Temple's bound for LiHeH₄⁸⁺ as a piece of the simple cubic lattice

Nuclei 1–6, of charges 1, 1, 1, 3, 1, 2, are fixed at (0,0,1), (0,1,1), (0,2,0), (0,2,1), (1,2,1) and (2,2,1). An electron in ℝ³, at distances r₁, …, r₆ from them, has H = −½Δ − 1/r₁ − 1/r₂ − 1/r₃ − 3/r₄ − 1/r₅ − 2/r₆ in atomic units. We enclose its ground energy E from a trial function's mean ⟨H⟩ and variance σ².

Bounds are rounded outwards (lower ones down, upper ones up), and gaps come from the printed numbers. Each basis's ⟨H⟩ and Eckart's numerator are rounded up, and ρ and Eckart's denominator down.

The point group is C₁, and no two sites are equivalent. The distances, which the sums use unrounded, are
site | to 1 | to 2 | to 3 | to 4 | to 5 | to 6 | others' charge/distance, summed | ⟨H⟩ in its 1s orbital
1 | 0 | 1 | 2.24 | 2 | 2.24 | 2.83 | 4.10 | −4.21
2 | 1 | 0 | 1.41 | 1 | 1.41 | 2.24 | 6.31 | −5.49
3 | 2.24 | 1.41 | 0 | 1 | 1.41 | 2.24 | 5.76 | −5.19
4 | 2 | 1 | 1 | 0 | 1 | 2 | 4.50 | −8.97
5 | 2.24 | 1.41 | 1.41 | 1 | 0 | 1 | 6.86 | −5.79
6 | 2.83 | 2.24 | 2.24 | 2 | 1 | 0 | 3.75 | −5.69

If ρ is at most the next level, then ⟨(H−E)(H−ρ)⟩ ≥ 0, so E ≥ ⟨H⟩ − σ²/(ρ − ⟨H⟩) once ⟨H⟩ < ρ. Birman–Schwinger with N Sturmian shells on each of the 6 sites and a bounded tail certifies these floors under the first three levels:
N | lowest | second | third | time
2 | −12.7 | −9.48 | −7.65 | 40 ms
4 | −9.86 | −6.69 | −5.87 | 90 ms
6 | −9.33 | −6.36 | −5.60 | 0.3 s
8 | −9.197 | −6.287 | −5.553 | 3.0 s
So take ρ = −6.29.

As a first trial function u, add up
3e^(−r₄²) + 10e^(−8r₄²);
e^(−8r₅²).
With T = −½Δ and V = T − H, normalized u has ⟨T⟩ = 4.18, ⟨V⟩ = 12.86, ‖Tu‖² = 58.9, 2⟨Tu,Vu⟩ = 182.7 and ⟨V²⟩ = 227.3. So ⟨H⟩ is in [−8.68, −8.67] and σ² = ‖Hu‖² − ⟨H⟩² ≈ 58.9 − 182.7 + 227.3 − 75.3, from unrounded integrals, is at most 28.3, which gives E ≥ −8.68 − 28.3/2.38 ≥ −20.6.

Now give each site Gaussians with exponents 0.2×2.5ʲ, j = 0–31 for s, 1–10 for p, 1–6 for d and 2–4 for f; the interval integrals take 18 s. Temple uses the Ritz vector, and Lehmann's bound is Temple's maximized over the basis, which grows in j or in angular momentum, whichever gives the smaller σ². The split is the percentage of σ² within 0.04 of a site, from 0.04 to 0.4, and beyond 0.4 (uncertified).
basis | size | ⟨H⟩ | σ² ≤ | split | Temple | Lehmann | its gap/(−E)
s, j≤3 | 24 | −8.641 | 19.9 | 38/53/9 | −17.11 | −12.71 | 45%
s, j≤6 | 42 | −9.036 | 15.2 | 85/13/2 | −14.58 | −11.40 | 26%
s, j≤10 | 66 | −9.050 | 3.33 | 89/4/7 | −10.26 | −9.91 | 9.5%
s, j≤15 | 96 | −9.050 | 0.648 | 48/17/35 | −9.29 | −9.27 | 2.4%
sp, j≤15 | 276 | −9.0864 | 0.314 | 97/1/2 | −9.199 | −9.185 | 1.1%
sp, j≤20 | 306 | −9.0864 | 0.0404 | 80/6/14 | −9.101 | −9.100 | 0.15%
sp, j≤25 | 336 | −9.08648 | 0.0119 | 31/22/47 | −9.0908 | −9.0901 | 0.040%
spd, j≤25 | 516 | −9.08680 | 0.00409 | 78/8/14 | −9.0883 | −9.0882 | 0.015%
spd, j≤31 | 552 | −9.086802 | 0.00114 | 20/30/50 | −9.08721 | −9.08717 | 0.0040%
spdf, j≤31 | 678 | −9.086816 | 0.000486 | 45/21/34 | −9.08699 | −9.08697 | 0.0017%
In the last row Temple's bound is 0.000486/2.80 ≈ 0.00017 under ⟨H⟩, and beats the Sturmian floor −9.197.

Raising the top exponent from 186265 to 1.8×10⁷ divides σ² by 7.8 and lifts Temple's bound by 0.098, while the unrounded ⟨H⟩ moves by 6×10⁻⁸. A missing cusp costs variance in proportion to (charge × ψ)² at the site. The best ψ has |ψ| = 0.016 at {1}, |ψ| = 0.27 at {2}, |ψ| = 0.24 at {3}, |ψ| = 2.9 at {4}, |ψ| = 0.31 at {5} and |ψ| = 0.047 at {6}, which, counting every site, predicts shares of <1%, <1%, <1%, 100%, <1% and <1%; within 0.04 of the sites, the row sp, j≤15 has <1%, <1%, <1%, 100%, <1% and <1%. In the row s, j≤6, Lehmann's vector cuts Temple's error, measured from −9.086816, 2.4-fold although only 50% of it is the wanted state; 42% is the last row's second Ritz state, at −6.24.

Leaving out some of the 678 functions moves the two unrounded bounds as follows:
left out | ⟨H⟩ rises by | Lehmann falls by
j>10 | 5.8×10⁻⁵ | 0.55
exponents up to 0.5 | 3.9×10⁻⁵ | 0.00013
p | 0.0034 | 0.021
d | 0.00017 | 0.0011
f | 1.4×10⁻⁵ | 0.00019
those on {1} | 4.9×10⁻⁶ | 7.0×10⁻⁵
those on {2} | 0.0014 | 0.016
those on {3} | 0.0011 | 0.014
those on {4} | 0.52 | 0.77
those on {5} | 0.0020 | 0.0067
those on {6} | 0.00012 | 0.00012

The second level's floor from N = 2, −9.48, is under E itself and can't serve as ρ. With ρ = −6.69 from N = 4, Temple's last gap would be 0.00020 in place of 0.00017. Lehmann's method with two levels under ρ = −5.56 gives E ≥ −9.08694. Its floor for the second level, with the second Ritz value, puts that level in [−6.23696, −6.23674], which is [2.84985, 2.85020] above E. By Eckart's inequality, at most (⟨H⟩ − E)/(ρ − E) ≤ 0.00013/2.79 ≤ 4.7×10⁻⁵ of the last Ritz vector's squared norm lies outside the true state. Altogether −9.08694 ≤ E ≤ −9.086816.